Moment hierarchy for the spin-1/2 Heisenberg model on a partly bond-decorated triakis triangular lattice, J = (0.2, 1)

Spins 1/2 sit on the infinite triakis triangular lattice with an extra site on each bond of one kind. Its 2D cell has six sites (A, B1, B2, C1 to C3), and C1(0,1) is C1 shifted by (0,1) cells. Each cell's twelve bonds form two symmetry classes:
class 1, J₁ = 0.2: A–C1, A–C1(0,1), A–C2, A–C2(−1,1), A–C3, A–C3(−1,0) (making a connected net)
class 2, J₂ = 1: A–B1, A–B1(−1,0), A–B1(0,−1), A–B2, A–B2(1,0), A–B2(0,1) (original bonds, making a connected net)
H = Σ J Sᵢ·Sⱼ counts each bond once, with ħ = 1. Bound the ground-state energy per site, e.

Bounds and proved ranges are rounded outwards (lower ends down, upper ends up), and a tiny safety margin can shift even round values. Gaps and percentages come from the printed numbers.

Let c₁, c₂ be the means of ⟨S·S⟩ over each class. Then e = 0.2 c₁ + c₂. Squares give a first bound. Their four-spin terms cancel by S×S = iS, and an unbonded pair is given its extreme S·S.
Let S be A's spin, and L₁ the sum over C1, C1(0,1), C2, C2(−1,1), C3, C3(−1,0) and L₂ the sum over B1, B1(−1,0), B1(0,−1), B2, B2(1,0), B2(0,1). For U = −4.44 S − 0.09 L₁ − 0.5 L₂ + iS×(0.18 L₁ + L₂) and V = 2.22 + S·(0.18 L₁ + L₂),
  0 ≤ U†·U + V² = 19.7136 + 3.132 S·L₁ + 15.76 S·L₂ + 0.0324 L₁² + 0.36 L₁·L₂ + L₂².
On average S·L₁ = 6c₁, S·L₂ = 6c₂, L₁² ≤ 12, L₁·L₂ ≤ 9 and L₂² ≤ 12, so 18.792 c₁ + 94.56 c₂ ≥ −35.3424.
Multiplying by 0.01058 gives e ≥ −0.37393 + R, with the remainder R = 0.00119 c₁ − 0.00045 c₂ (rounded away from zero). Since c₁ ≥ −3/4 and c₂ ≤ 1/4, R ≥ −0.00101. So e ≥ −0.3750.

Any state bounds e from above. These repeat a unit along the given cell vectors, perhaps with commuting or disjoint gates on top, so that interval arithmetic can evaluate them on the infinite lattice.
optimized unit | repeated by | e ≤
six unentangled spins | (1,0) (0,1) | −0.3 + 10⁻⁶
six spins with 12 commuting gates exp(−iθSᶻSᶻ), one a bond, in local axes | (1,0) (0,1) | −0.3566
one 16-site and eight 1-site clusters | (2,−2) (1,1) | −0.3405
one 16-site and eight 1-site clusters joined by three 4-site gates | (2,0) (0,2) | −0.3568

The matrix ⟨P†Q⟩ over any list of operators is positive semidefinite in every state. A ground state averaged over symmetries keeps its energy, so entries can be equated under translations and 12 point operations, and many vanish or coincide by spin symmetries and time reversal. Optimizing over the remaining entries, or moments, is a semidefinite program, whose dual certificate is verified in interval arithmetic. Lists are centred on A, B1 and C1, with 1 included, and reach is the sum of an operator's sites' distances from the centre, in bonds. For example, with A, C1, B1 as sites 0 to 2, the matrix's real part, summed over components, includes
P \ Q | S₀ | S₁ | S₂ | iS₀×S₁ | iS₀×S₂
S₀ | 3/4 | c₁ | c₂ | −c₁ | −c₂
S₁ | c₁ | 3/4 | ⟨S₁·S₂⟩ | c₁ | 0
S₂ | c₂ | ⟨S₁·S₂⟩ | 3/4 | 0 | c₂
iS₀×S₁ | −c₁ | c₁ | 0 | 3/8 − (1/2)c₁ | (1/2)⟨S₁·S₂⟩
iS₀×S₂ | −c₂ | 0 | c₂ | (1/2)⟨S₁·S₂⟩ | 3/8 − (1/2)c₂

rung | operators added (how many at each centre) | moments | e ≥ | relative gap to −0.3568 | uncertified c₁, c₂ | seconds
1 | Sᵢ to reach 1 (13+4+3) | 12 | −0.9001 | 152% | −0.750, −0.750 | <0.1
2 | Sᵢ to reach 6 (163+199+179) | 233 | −0.9001 | 152% | −0.750, −0.750 | 1
3 | Sᵢ·Sⱼ on bonds to reach 3 (30+36+24) | 284 | −0.5573 | 56% | −0.415, −0.474 | 1
4 | Sᵢ×Sⱼ on bonds to reach 3 (30+36+24) | 384 | −0.3974 | 11% | −0.286, −0.340 | 2
5 | rank-2 SᵢSⱼ on bonds to reach 3 (30+36+24) | 384 | −0.3974 | 11% | −0.286, −0.340 | 2
6 | products of spins two steps apart to reach 2 (216+90+63) | 1218 | −0.3645 | 2.2% | −0.224, −0.320 | 5
7 | Sᵢ·Sⱼ on bonds to reach 7 (132+144+120); Sᵢ×Sⱼ on bonds to reach 7 (132+144+120); rank-2 SᵢSⱼ on bonds to reach 7 (132+144+120) | 3903 | −0.3645 | 2.2% | −0.225, −0.320 | 67
Rank 2 is the symmetric traceless part of the tensor product, and pairs two steps apart get all three products. The levels of a six-arm star require 6c₂ ≥ −2, but rungs 1, 2, 3, 4 and 5 have −4.500, −4.500, −2.844, −2.040 and −2.040. Rung 6 has −1.920.

Starting from rung 6's −0.3645, each group of operators is either dropped or extended by one shell, and the extensions' gains were used to choose rung 7:
operators | e ≥ if dropped | next reach (how many) | moments | e ≥ if extended
Sᵢ | −0.3715 | not run | – | –
Sᵢ·Sⱼ on bonds | −0.3645 | 5 (84+69+52) | 1592 | −0.3645
Sᵢ×Sⱼ on bonds | −0.3697 | 5 (84+69+52) | 1960 | −0.3645
rank-2 SᵢSⱼ on bonds | −0.3645 | 5 (84+69+52) | 2334 | −0.3645
products of spins two steps apart | −0.3974 | not run | – | –
Dropping products of spins two steps apart costs most, 0.0329 or 427% of that rung's gap. Adding Sᵢ·Sⱼ on bonds gained 0.3428 at first, but none of that is lost by dropping them now.

Rung 6 raises the −0.3750 worked out above to −0.3645, with a separate certificate that isn't printed. So −0.3645 ≤ e ≤ −0.3568, which is 0.0568 to 0.0645 below the unentangled state's −0.3. Quantum Monte Carlo on 864 sites at temperature 1/40 gives an uncertified −0.3615 ± 0.0001, 39% of the way from the lower bound to the upper. Minimizing and maximizing a mean under rung 6 and e ≤ −0.3568 bounds it too.
symmetry-averaged mean | rung 7, uncertified | best trial state | proved range
c₁ | −0.225 | −0.219 | −0.272 to −0.159
c₂ | −0.320 | −0.313 | −0.325 to −0.302
S·S on A–A(1,0) (2 steps) | 0.201 | not run | 0.150 to 0.235
S·S on A–C1(1,0) (3 steps) | −0.207 | not run | −0.269 to −0.119
S·S on A–B1(1,−1) (3 steps) | −0.205 | not run | −0.260 to −0.132
S·S on A–A(1,1) (4 steps) | 0.177 | not run | ≥ 0.072
S·S on A–A(2,0) (4 steps) | 0.175 | not run | not run

At other values of the spin S, rung 6 and a state with commuting gates, its repeating unit and angles chosen afresh for each row, give these bounds, beside the rung's uncertified means, all divided by S²:
S | e/S² ≥ | e/S² ≤ | relative gap | c₁ | c₂ | S·S on A–A(1,0)
1 | −1.3243 | −1.3082 | 1.2% | −0.96 | −1.13 | 0.90
3/2 | −1.2816 | −1.2710 | 0.83% | −0.97 | −1.09 | 0.93
2 | −1.2607 | −1.2529 | 0.62% | −0.98 | −1.06 | 0.95
5/2 | −1.2483 | −1.2421 | 0.50% | −0.99 | −1.05 | 0.96
3 | −1.2402 | −1.2349 | 0.43% | −0.99 | −1.04 | 0.96